A ground-state bootstrap for a spin-½ chain with XIZ, XYY and Z terms

Each site n ∈ ℤ has a spin ½, with Pauli matrices Xₙ, Yₙ, Zₙ, and

H = Σₙ [XₙZₙ₊₂ + 1.5 XₙYₙ₊₁Yₙ₊₂ + 0.25 Zₙ].

Without a trial state, bound ⟨Zₙ⟩ and the energy per site, e, in every translation-invariant ground state.

Bounds are rounded outwards (lower ones down, upper ones up). Widths and percentages come from the printed bounds.

A ground state is stationary and no local operator A can lower its energy, so ⟨[H, A]⟩ = 0 and ⟨A†[H, A]⟩ ≥ 0. Here

[H, Xₙ] = 2i(0.25Yₙ + Xₙ₋₂Yₙ − 1.5Xₙ₋₂Yₙ₋₁Zₙ − 1.5Xₙ₋₁ZₙYₙ₊₁),
[H, Yₙ] = 2i(−0.25Xₙ − Xₙ₋₂Xₙ + ZₙZₙ₊₂ + 1.5ZₙYₙ₊₁Yₙ₊₂),
[H, Zₙ] = 2i(−YₙZₙ₊₂ + 1.5Xₙ₋₂Yₙ₋₁Xₙ + 1.5Xₙ₋₁XₙYₙ₊₁ − 1.5YₙYₙ₊₁Yₙ₊₂).

A semidefinite program over locally translation-invariant density matrices on four spins gives only ⟨Zₙ⟩ ≥ −1. Each line adds one equation, or the real part of one inequality, rescaled and with its strings translated to the origin. It was picked for its gain and brevity, from up to 12 violated ones tried at that step. Its value at the previous optimum and the program's new bound follow.
- A = Y₁: ⟨X₁ + 4X₁X₃ − 4Z₁Z₃ − 6Z₁Y₂Y₃⟩ = 0 (was −4.00), and now ⟨Zₙ⟩ ≥ −0.870.
- A = 2Y₁ + iZ₁X₂ − 2iZ₁Z₂: ⟨2X₁ + 5Z₁ − 16X₁Z₂ + 32Z₁Z₂ + 8X₁X₃ + 72X₁Z₃ + 8Z₁Z₃ + 78X₁Y₂Y₃ + 12Z₁Y₂Y₃⟩ ≤ 0 (was 24.32), and now ⟨Zₙ⟩ ≥ −0.838.
- A = Y₁X₂: ⟨X₁X₂ − Y₁Y₂ + 6X₁Z₃ − 4X₁Y₂Y₃ − 4Z₁X₂Z₃ + 4X₁X₃X₄⟩ = 0 (was −4.12), and now ⟨Zₙ⟩ ≥ −0.799.
- A = Y₁Z₂: ⟨X₁Z₂ − 6X₁X₃ − 4Z₁Z₂Z₃ + 4Y₁Y₂Z₄ + 4X₁X₃Z₄ + 6Y₁Y₂Y₃Y₄⟩ = 0 (was −0.75), and now ⟨Zₙ⟩ ≥ −0.797.

Starting afresh from ⟨Zₙ⟩ ≤ 1:
- A = Y₁: ⟨X₁ + 4X₁X₃ − 4Z₁Z₃ − 6Z₁Y₂Y₃⟩ = 0 (was −4.00), and now ⟨Zₙ⟩ ≤ 0.870.
- A = Y₁Z₂: ⟨X₁Z₂ − 6X₁X₃ − 4Z₁Z₂Z₃ + 4Y₁Y₂Z₄ + 4X₁X₃Z₄ + 6Y₁Y₂Y₃Y₄⟩ = 0 (was −5.02), and now ⟨Zₙ⟩ ≤ 0.740.
- A = 2Y₁X₂ − iY₁Y₂ − 2iZ₁X₂: ⟨10X₁ + 23Z₁ + 8X₁X₂ + 4X₁Z₂ + 10Z₁Z₂ + 48X₁Z₃ + 16X₁X₂Z₃ + 30X₁Y₂Y₃ + 8X₁Z₂Z₃ + 8X₁Z₃Z₄⟩ ≤ −2 (was 40.25), and now ⟨Zₙ⟩ ≤ 0.698.
- A = X₁ + iY₁X₂ + 2Z₁X₂: ⟨2X₁ − 23Z₁ + 2X₁X₂ − 4X₁Z₂ + 2Y₁Y₂ − 36X₁Z₃ + 8X₁X₄ − 4X₁X₂Z₃ − 34X₁Y₂Y₃ + 8Z₁X₂Z₃ + 8X₁X₃X₄⟩ ≥ 0 (was −5.13), and now ⟨Zₙ⟩ ≤ 0.686.

Starting afresh from e ≤ 1.414:
- A = Z₂ − Y₁Y₂: ⟨2Z₁ − X₁X₂ + Y₁Y₂ + 26X₁Z₃ + 34X₁Y₂Y₃ + 4Z₁X₂Z₃ − 4X₁X₃X₄⟩ ≤ 0 (was 36.28), and now e ≤ 0.304.
- A = Y₁ + iX₂: ⟨2Z₁ + X₁X₂ + Y₁Y₂ + 6X₁Z₃ + 22X₁Y₂Y₃ − 4Z₁X₂Z₃ + 4X₁X₃X₄⟩ ≤ 0 (was 10.21), and now e ≤ 0.167.
- A = 2Y₁X₂ − iY₁Y₂ − iZ₁X₂: ⟨18X₁ + 27Z₁ + 8X₁X₂ + 4X₁Z₂ + 12Z₁Z₂ + 72X₁Z₃ + 16X₁X₂Z₃ + 42X₁Y₂Y₃ + 16X₁Z₂Z₃ + 16X₁Z₃Z₄⟩ ≤ −4 (was 65.04), and now e ≤ 0.089.

The state may be averaged over complex conjugation and over the Pauli strings that commute with H, which settles many equations. With the remaining ones that fit the window (for single strings A within it), and the inequalities of all A on k adjacent spins, the bounds are as follows. Widths are those of e, relative to the estimate |e| ≈ 1.06873 from the trial state below.

spins | k | equations | ⟨Zₙ⟩ | e | width / |e| | time
3 | 1 | 1 | −0.873 to 0.867 | −1.818 to 0.053 | 175% | 0.07 s
4 | 2 | 5 | −0.753 to 0.637 | −1.413 to −0.128 | 120% | 0.2 s
5 | 3 | 22 | −0.602 to 0.459 | −1.1381 to −0.707 | 40% | 1 s
6 | 3 | 92 | −0.574 to 0.417 | −1.113 to −0.710 | 38% | 17 s

A matrix-product state of bond dimension 32 has ⟨Zₙ⟩ = −0.5109 and proves e ≤ −1.06873. On five spins:

conditions | ⟨Zₙ⟩
equations only | −0.617 to 0.611
equations, k = 1 | −0.617 to 0.542
equations, k = 2 | −0.617 to 0.522
equations, k = 3 | −0.602 to 0.459
e ≤ −1.06873 only | −0.649 to 0.131
equations, k = 3, e ≤ −1.06873 | −0.565 to 0.118

The interval from commutators, of width 1.061, is 1.4 times wider than the one from the trial energy, of width 0.780. On five spins positivity alone gives e ≥ −1.1450, and commutators raise that to −1.1381, closing about 9% of its gap to −1.06873. Without a trial state, the best bounds are −0.574 ≤ ⟨Zₙ⟩ ≤ 0.417 and −1.113 ≤ e ≤ −0.710. They come from the first table's row for six spins. The programs' certificates are not printed.